Barta bounds for the 4dσ level of CB¹⁰⁺ at R = 1.5

An electron in ℝ³ has H = −½Δ − 6/r_A − 5/r_B in atomic units, with A and B fixed 1.5 apart. With ξ = (r_A+r_B)/1.5 and η = (r_B−r_A)/1.5, 4dσ is f(ξ)g(η), where f has one node and g has 2 nodes. We enclose its energy E without any integral.

Bounds are rounded outwards (lower ones down, upper ones up). Gaps come from the printed bounds.

For E = −(8/9)p², 2r_Ar_B(H−E) acts on fg as the sum of
X = −(ξ²−1)∂² − 2ξ∂ + p²(ξ²−1) − 16.5ξ and Y = −(1−η²)∂² + 2η∂ + p²(1−η²) − 1.5η.
X's second eigenvalue α and Y's third β grow with p and cancel at 4dσ, so α + β ≥ 0 at some p proves E ≥ −(8/9)p². Barta's inequality, applied between the nodes, keeps them within the ranges of Xf/f and Yg/g for trial functions with the right numbers of nodes. These ratios have poles unless Xf and Yg vanish at the nodes.

From below, take p = 2.28, t = (ξ−1)/(ξ+1) in [0,1), and f = (ξ+1)^(2.62) e^(−2.28ξ)h(t). Then Xf/f has the term (4.56×3.62 − 16.5)ξ ≥ 0.0072, and the rest is −14.5672 − 6.8644t − [t(1−t)²h″ + (1 − 5.88t − 4.24t²)h′]/h. Put h = (t−0.161)exp(∫v dt) with v ≈ 0.2496, which makes Xf vanish at 0.161. That makes the rest
−8.6057 − 0.3006t + 0.6838t² − 0.0623t³,
whose turning and end values are −8.6057 at t = 0, −8.6394 at 0.23 and −8.2848 at 1. Adding the ξ term's 0.0072, α ≥ −8.633.
Put g = (η+0.61)(η−0.72)exp(∫v dη) with v = ℓ + (η+0.61)(η−0.72)(−0.04), where ℓ ≈ 0.2219 + 0.7239η has the least degree that makes Yg vanish at −0.61 and 0.72. Then Yg/g = 5.1984 − 1.5η − 5.1984η² − (1−η²)(0.7856 + 0.2689η + 0.5112η² − 0.0583η³ + 0.0016η⁴) + 2η(0.2395 + 0.7283η − 0.04η²) − (−4.4338 − 1.2070η − 2.9043η² + 0.16η³), the last bracket coming from differentiating the factor (η+0.61)(η−0.72). That is
8.8465 − 0.0828η − 0.5631η² + 0.0871η³ + 0.5096η⁴ − 0.0583η⁵ + 0.0016η⁶,
whose turning and end values are 8.8485 at η = −1, 8.7300 at −0.73, 8.8495 at −0.07, 8.6521 at 0.75 and 8.7407 at 1. So β ≥ 8.652, α + β ≥ 0.019, and E ≥ −(8/9)(2.28)² ≥ −4.621. Here and below, coefficients are shown rounded, but each step and value uses the exact ones.

From above, take p = 2.25, and f = (ξ+1)^(2.66) e^(−2.25ξ)h(t). Then Xf/f has the term (4.5×3.66 − 16.5)ξ ≤ −0.03, and the rest is −14.63 − 7.0756t − [t(1−t)²h″ + (1 − 5.68t − 4.32t²)h′]/h. Put h = (t−0.165)exp(∫v dt) with v ≈ 0.2382, which makes Xf vanish at 0.165. That makes the rest
−8.8076 − 0.5849t + 0.6662t² − 0.0568t³,
whose turning and end values are −8.8076 at t = 0, −8.9413 at 0.47 and −8.7831 at 1. Adding the ξ term's −0.03, α ≤ −8.813.
Put g = (η+0.6)(η−0.72)exp(∫v dη) with v = ℓ + (η+0.6)(η−0.72)(−0.05), where ℓ ≈ 0.2371 + 0.6950η has the least degree that makes Yg vanish at −0.6 and 0.72. Then Yg/g = 5.0625 − 1.5η − 5.0625η² − (1−η²)(0.7679 + 0.2626η + 0.4655η² − 0.0701η³ + 0.0025η⁴) + 2η(0.2587 + 0.7010η − 0.05η²) − (−4.4859 − 1.3150η − 2.7919η² + 0.2η³)
= 8.7806 + 0.0697η − 0.5663η² + 0.0327η³ + 0.4630η⁴ − 0.0701η⁵ + 0.0025η⁶,
whose turning and end values are 8.6474 at η = −1, 8.5583 at −0.78, 8.7827 at 0.06, 8.6576 at 0.78 and 8.7121 at 1. So β ≤ 8.783, α + β ≤ −0.03, and E ≤ −(8/9)(2.25)² ≤ −4.500.

At p = 2.28, α's floor −8.633 becomes −11.33 with the node 0.161 at 0.151 and −9.27 with the node 0.161 at 0.171. At p = 2.28, β's floor 8.652 becomes 8.28 with the node −0.61 at −0.66, 7.85 with the node −0.61 at −0.56, 6.95 with the node 0.72 at 0.67, 7.92 with the node 0.72 at 0.77 and 8.57 without the coefficient −0.04. Without (ξ+1)^(2.62), Xf/f would fall like −11.94ξ and give no bound.

Tuning p, the nodes and the polynomials in the two exponents, of the listed degrees in t and η, gives these bounds on E. It starts from a fit to the finite-difference results below. The slack is how far the floors lie under α and β at the true p.
degrees | lower | upper | gap/(−E) | slack under α, β | time
1, 2 | −4.608 | −4.520 | 1.9% | 0.02, 0.1 | 90 ms
1, 3 | −4.601 | −4.533 | 1.5% | 0.02, 0.08 | 90 ms
2, 4 | −4.5714 | −4.5671 | 0.094% | 0.003, 0.004 | 90 ms
2, 5 | −4.5709 | −4.5684 | 0.055% | 0.003, 0.002 | 90 ms
3, 6 | −4.56920 | −4.56899 | 0.0046% | 2×10⁻⁵, 0.0003 | 0.1 s
4, 8 | −4.5691163 | −4.5691069 | 0.00021% | 3×10⁻⁶, 2×10⁻⁵ | 0.1 s

Finite differences, uncertified, give E ≈ −4.56911 and α = −β ≈ −8.747, with f vanishing at t ≈ 0.163 and g vanishing at η ≈ −0.608 and 0.721.